A lower bound worked in full for BiH₃⁺ with Bi–H1 at 3 Å, (3e, 3o)

The model geometry is C3v, with these bond lengths in Å: each Bi–H 1.76. Angle: H1–Bi–H2 109°. From there Bi–H1 is set to 3 Å, the pieces moving rigidly. H is the Coulomb Hamiltonian of 3 electrons in the 3 natural orbitals of a ²A′ CASSCF/def2-SVP (core potential on Bi) solution, with 11 inner orbitals (7 a′, 4 a″) kept full.

Orbitals (Cs labels; main atomic weights):
1 (a′): on Bi; Bi 6s 61%, Bi 6p 32%
2 (a′): H1 1s
3 (a′): Bi 6p

With E_pq = Σ_σ a†_pσ a_qσ, and leaving out the constant energy of the nuclei and inner orbitals, H = Σ h_pq E_pq + ½ Σ (pq|rs)(E_pq E_rs − δ_qr E_ps). The integrals below, rounded to whole millihartrees (mEh), define this finite model, whose lower bounds say nothing about the continuum. Those not related to them by permutation symmetry are zero.
h₁₁ = −1389, h₂₂ = −1071, h₃₃ = −1039, h₁₂ = 14, h₁₃ = 42, h₂₃ = −43
(11|11) = 422, (22|22) = 600, (33|33) = 404, (11|22) = 202, (11|33) = 390, (22|33) = 216
(12|12) = 9, (13|13) = 88, (23|23) = 20
(11|12) = 19, (11|13) = −5, (11|23) = 30, (12|13) = 16, (12|22) = −39, (12|23) = 9, (12|33) = 14, (13|22) = −32, (13|23) = 8, (13|33) = −4, (22|23) = −72, (23|33) = 30

Enclose its lowest doublet energy E by a trial state and a certificate short enough to check.

Energy bounds are rounded outwards (lower ones down, upper ones up), and floors on eigenvalues and the certificate's constant are rounded down. Gaps come from the printed energies.

The determinant Φ with occupations |210⟩ has E₀ = 2h₁₁ + h₂₂ + (11|11) + 2(11|22) − (12|12) = −3032. These orthogonal functions have its spin:
E₃₁²Φ/2, with coupling to Φ (13|13) = 88, lies −2h₁₁ + 2h₃₃ − (11|11) + (33|33) − 2(11|22) + 2(22|33) + (12|12) − (23|23) = 699 above it
E₂₁E₃₁Φ, with coupling to Φ (12|13) = 16, lies −2h₁₁ + h₂₂ + h₃₃ − (11|11) + (22|22) − 2(11|22) + 2(22|33) + (12|12) − (23|23) = 863 above it
E₃₂E₂₁Φ, with squared norm 2 and coupling to Φ h₁₃ + (11|13) + (12|23) + (13|22) = 14
E₃₁E₃₂Φ, with coupling to Φ (13|23) = 8
On Φ and these, H − E₀ has the lower triangle [0; 88, 699; 16, −85, 863; 14, −12, 27, 625; 8, −34, −9, 18, 661]. The coefficients 1, −0.13, −0.03, −0.02, −0.02 give E ≤ −3032 − 12.482/1.019 ≤ −3044.24. Full CI, which is numerically exact, gives E ≤ −3044.400, so the correlation energy E₀ − E is 12.400 mEh.

On 3 electrons, H is a sum over pairs of K = (h + h′)/2 + v, where h and h′ act on the pair's two electrons and v is their repulsion. A doublet has on average 1.5 singlet and 1.5 triplet pairs. Each costs at least K's lowest eigenvalue for its spin (the D condition). The normalized pair 11 has 2×(−1389)/2 + 422 = −967.0, and 12 has (−1389 − 1071)/2 + 202 ± 9. Here are K's blocks, as rounded lower triangles, each with a floor on its eigenvalues that was proved by exact elimination.
Singlet 11, 12, 13, 22, 23, 33: [−967.0; 36.8, −1019.0; 22.6, 24.5, −736.0; 9.0, −45.3, 12.7, −471.0; 22.6, −2.0, 29.0, −132.2, −819.0; 88.0, 11.3, 24.0, 20.0, 12.0, −635.0] ≥ −1047.1
Triplet 12, 13, 23: [−1037.0; −7.5, −912.0; 20.0, 13.0, −859.0] ≥ −1039.9
So E ≥ −1.5×1047.1 − 1.5×1039.9 = −3130.5, a gap of 694% of the correlation energy.

Holes give the Q condition. The full shell has the Fock elements F₁₁ = −1389 + 422 + 2×202 − 9 + 2×390 − 88 = 120, F₂₂ = −1071 + 600 + 2×202 − 9 + 2×216 − 20 = 336, F₃₃ = −1039 + 404 + 2×390 − 88 + 2×216 − 20 = 469, F₁₂ = 14, F₁₃ = −40 and F₂₃ = −41, and the energy tr(h + F) = −2574. Its 3 holes have −F for h and the same repulsion, and form 1.5 singlet and 1.5 triplet pairs.
Singlet 11, 12, 13, 22, 23, 33: [302.0; 17.0, −17.0; 21.2, 66.5, 183.5; 9.0, −65.1, 12.7, 264.0; 22.6, −3.0, 15.0, −72.8, −166.5; 88.0, 11.3, 22.6, 20.0, 71.4, −65.0] ≥ −217.4
Triplet 12, 13, 23: [−35.0; 34.5, 7.5; 21.0, −1.0, −206.5] ≥ −209.2
So E ≥ −2574 − 1.5×217.4 − 1.5×209.2 = −3213.9, a gap of 1367%.

Subtracting squares first does better. Let γ_pq = ⟨E_pq⟩ and Γ_pq,rs = Σ_στ ⟨a†_pσ a†_qτ a_sτ a_rσ⟩ = Γ_qp,sr = Γ_rs,pq in a real state, so that ⟨H⟩ = Σ h_pq γ_pq + ½ Σ (pr|qs) Γ_pq,rs. ‖B‖² is ⟨B†B⟩ summed over any spin components, P†_pq = a†_p↑a†_q↓ + a†_q↑a†_p↓ (one term if p = q), and σ_pq = a†_p σ a_q with Pauli's matrices.
s₁ = ‖P†₂₂ − 0.6P†₁₃ − 0.26P†₁₂‖² = 1.8552 − 0.4276γ₁₁ − 1.0676γ₂₂ − 0.36γ₃₃ + 0.52γ₁₂ − 0.312γ₂₃ + 0.0676Γ₁₂,₁₂ + 0.0676Γ₁₂,₂₁ + 0.36Γ₁₃,₁₃ + 0.36Γ₁₃,₃₁ + 0.5Γ₂₂,₂₂ + 0.312Γ₁₂,₁₃ − 0.52Γ₁₂,₂₂ + 0.312Γ₁₂,₃₁ − 1.2Γ₁₃,₂₂
s₂ = ‖σ₁₃ − 0.13σ₃₁ − 0.04σ₂₂ − 0.03σ₂₁‖² = 0.0534γ₁₁ + 0.0048γ₂₂ + 3γ₃₃ + 0.0072γ₁₂ − 0.0018Γ₁₂,₁₂ − 0.0009Γ₁₂,₂₁ − 2.0338Γ₁₃,₁₃ − 1.0169Γ₁₃,₃₁ − 0.0048Γ₂₂,₂₂ + 0.18Γ₁₁,₂₃ + 0.78Γ₁₁,₃₃ − 0.0156Γ₁₂,₁₃ − 0.0072Γ₁₂,₂₂ + 0.1392Γ₁₂,₂₃ − 0.0078Γ₁₂,₃₁ + 0.0696Γ₁₂,₃₂
s₃ = ‖P†₁₁ + 0.23P†₁₂ + 0.14P†₃₃ + 0.05P†₂₃‖² = 1.1304 − 1.0529γ₁₁ − 0.0554γ₂₂ − 0.0221γ₃₃ − 0.46γ₁₂ − 0.023γ₁₃ − 0.014γ₂₃ + 0.5Γ₁₁,₁₁ + 0.0529Γ₁₂,₁₂ + 0.0529Γ₁₂,₂₁ + 0.0025Γ₂₃,₂₃ + 0.0025Γ₂₃,₃₂ + 0.0098Γ₃₃,₃₃ + 0.46Γ₁₁,₁₂ + 0.1Γ₁₁,₂₃ + 0.14Γ₁₁,₃₃ + 0.023Γ₁₂,₂₃ + 0.023Γ₁₂,₃₂ + 0.0644Γ₁₂,₃₃ + 0.014Γ₂₃,₃₃
s₄ = ‖P†₁₃ + 0.6P†₂₂ + 0.35P†₁₁ + 0.05P†₃₃‖² = 2.485 − 1.1225γ₁₁ − 0.36γ₂₂ − 1.0025γ₃₃ − 0.8γ₁₃ + 0.06125Γ₁₁,₁₁ + Γ₁₃,₁₃ + Γ₁₃,₃₁ + 0.18Γ₂₂,₂₂ + 0.00125Γ₃₃,₃₃ + 0.7Γ₁₁,₁₃ + 0.21Γ₁₁,₂₂ + 0.0175Γ₁₁,₃₃ + 1.2Γ₁₃,₂₂ + 0.1Γ₁₃,₃₃ + 0.03Γ₂₂,₃₃
s₅ = ‖P†₂₂ − 0.7P†₁₁ − 0.35P†₁₃ − 0.09P†₃₃‖² = 1.7431 − 0.6125γ₁₁ − γ₂₂ − 0.1306γ₃₃ − 0.553γ₁₃ + 0.245Γ₁₁,₁₁ + 0.1225Γ₁₃,₁₃ + 0.1225Γ₁₃,₃₁ + 0.5Γ₂₂,₂₂ + 0.00405Γ₃₃,₃₃ + 0.49Γ₁₁,₁₃ − 0.7Γ₁₁,₂₂ + 0.063Γ₁₁,₃₃ − 0.7Γ₁₃,₂₂ + 0.063Γ₁₃,₃₃ − 0.09Γ₂₂,₃₃
s₆ = ‖P†₁₃ + 0.63P†₂₂ + 0.1P†₁₂‖² = 2.4169 − 1.01γ₁₁ − 0.4069γ₂₂ − γ₃₃ − 0.126γ₁₂ − 0.2γ₂₃ + 0.01Γ₁₂,₁₂ + 0.01Γ₁₂,₂₁ + Γ₁₃,₁₃ + Γ₁₃,₃₁ + 0.19845Γ₂₂,₂₂ + 0.2Γ₁₂,₁₃ + 0.126Γ₁₂,₂₂ + 0.2Γ₁₂,₃₁ + 1.26Γ₁₃,₂₂

In ⟨H⟩ − 78.1s₁ − 65.4s₂ − 131.2s₃ − 81s₄ − 5s₅ − 0.1s₆, these coefficients change:
constant: −1.8552×78.1 − 1.1304×131.2 − 2.485×81 − 1.7431×5 − 2.4169×0.1 ≥ −503.45
γ₁₁: −1389 + 0.4276×78.1 − 0.0534×65.4 + 1.0529×131.2 + 1.1225×81 + 0.6125×5 + 1.01×0.1 ≈ −1126.87
γ₂₂: −1071 + 1.0676×78.1 − 0.0048×65.4 + 0.0554×131.2 + 0.36×81 + 5 + 0.4069×0.1 ≈ −946.47
γ₃₃: −1039 + 0.36×78.1 − 3×65.4 + 0.0221×131.2 + 1.0025×81 + 0.1306×5 + 0.1 ≈ −1122.23
γ₁₂: 28 − 0.52×78.1 − 0.0072×65.4 + 0.46×131.2 + 0.126×0.1 ≈ 47.28
γ₁₃: 84 + 0.023×131.2 + 0.8×81 + 0.553×5 ≈ 154.58
γ₂₃: −86 + 0.312×78.1 + 0.014×131.2 + 0.2×0.1 ≈ −59.78
Γ₁₁,₁₁: 211 − 0.5×131.2 − 0.06125×81 − 0.245×5 ≈ 139.21
Γ₁₂,₁₂: 202 − 0.0676×78.1 + 0.0018×65.4 − 0.0529×131.2 − 0.01×0.1 ≈ 189.9
Γ₁₂,₂₁: 9 − 0.0676×78.1 + 0.0009×65.4 − 0.0529×131.2 − 0.01×0.1 ≈ −3.16
Γ₁₃,₁₃: 390 − 0.36×78.1 + 2.0338×65.4 − 81 − 0.1225×5 − 0.1 ≈ 413.18
Γ₁₃,₃₁: 88 − 0.36×78.1 + 1.0169×65.4 − 81 − 0.1225×5 − 0.1 ≈ 44.68
Γ₂₂,₂₂: 300 − 0.5×78.1 + 0.0048×65.4 − 0.18×81 − 0.5×5 − 0.19845×0.1 ≈ 244.16
Γ₂₃,₂₃: 216 − 0.0025×131.2 ≈ 215.67
Γ₂₃,₃₂: 20 − 0.0025×131.2 ≈ 19.67
Γ₃₃,₃₃: 202 − 0.0098×131.2 − 0.00125×81 − 0.00405×5 ≈ 200.59
Γ₁₁,₁₂: 38 − 0.46×131.2 ≈ −22.35
Γ₁₁,₁₃: −10 − 0.7×81 − 0.49×5 = −69.15
Γ₁₁,₂₂: 9 − 0.21×81 + 0.7×5 = −4.51
Γ₁₁,₂₃: 32 − 0.18×65.4 − 0.1×131.2 ≈ 7.11
Γ₁₁,₃₃: 88 − 0.78×65.4 − 0.14×131.2 − 0.0175×81 − 0.063×5 ≈ 16.89
Γ₁₂,₁₃: 60 − 0.312×78.1 + 0.0156×65.4 − 0.2×0.1 ≈ 36.63
Γ₁₂,₂₂: −78 + 0.52×78.1 + 0.0072×65.4 − 0.126×0.1 ≈ −36.93
Γ₁₂,₂₃: 18 − 0.1392×65.4 − 0.023×131.2 ≈ 5.88
Γ₁₂,₃₁: 32 − 0.312×78.1 + 0.0078×65.4 − 0.2×0.1 ≈ 8.12
Γ₁₂,₃₂: −64 − 0.0696×65.4 − 0.023×131.2 ≈ −71.57
Γ₁₂,₃₃: 16 − 0.0644×131.2 ≈ 7.55
Γ₁₃,₂₂: 18 + 1.2×78.1 − 1.2×81 + 0.7×5 − 1.26×0.1 ≈ 17.89
Γ₁₃,₃₃: −8 − 0.1×81 − 0.063×5 ≈ −16.42
Γ₂₂,₃₃: 20 − 0.03×81 + 0.09×5 = 18.02
Γ₂₃,₃₃: 60 − 0.014×131.2 ≈ 58.16
Sharing each, unrounded, among its equal moments gives new integrals, and a new K.
Singlet 11, 12, 13, 22, 23, 33: [−848.44; 0.91, −849.93; 5.76, 7.43, −666.69; −4.51, −9.40, 12.65, −458.14; 5.03, 5.80, 33.82, −122.96, −799.00; 16.89, 5.34, 43.05, 18.02, 19.99, −721.04] ≥ −850.79
Triplet 12, 13, 23: [−843.61; −0.69, −756.04; 0.08, 17.82, −838.35] ≥ −843.65
So E ≥ −503.45 − 1.5×850.79 − 1.5×843.65 = −3045.11, a gap of 5.7%, and with the short trial state −3045.11 ≤ E ≤ −3044.24.

What each square buys, with the weights optimized afresh each time:
square | E ≥ with those up to it | E ≥ with all but it
s₁ | −3070.2 | −3050.5
s₂ | −3065.9 | −3049.0
s₃ | −3059.5 | −3057.4
s₄ | −3045.7 | −3058.6
s₅ | −3045.1 | −3045.7
s₆ | −3045.1 | −3045.1

A semidefinite program over all squares of aa, a†a† and a†a (DQG) certifies −3044.488 (a gap of 0.71%, in 0.01 s). Adding T1 and T2′, the sums of two squares of cubic operators whose three-electron terms cancel, gives −3044.401 (exact but for rounding).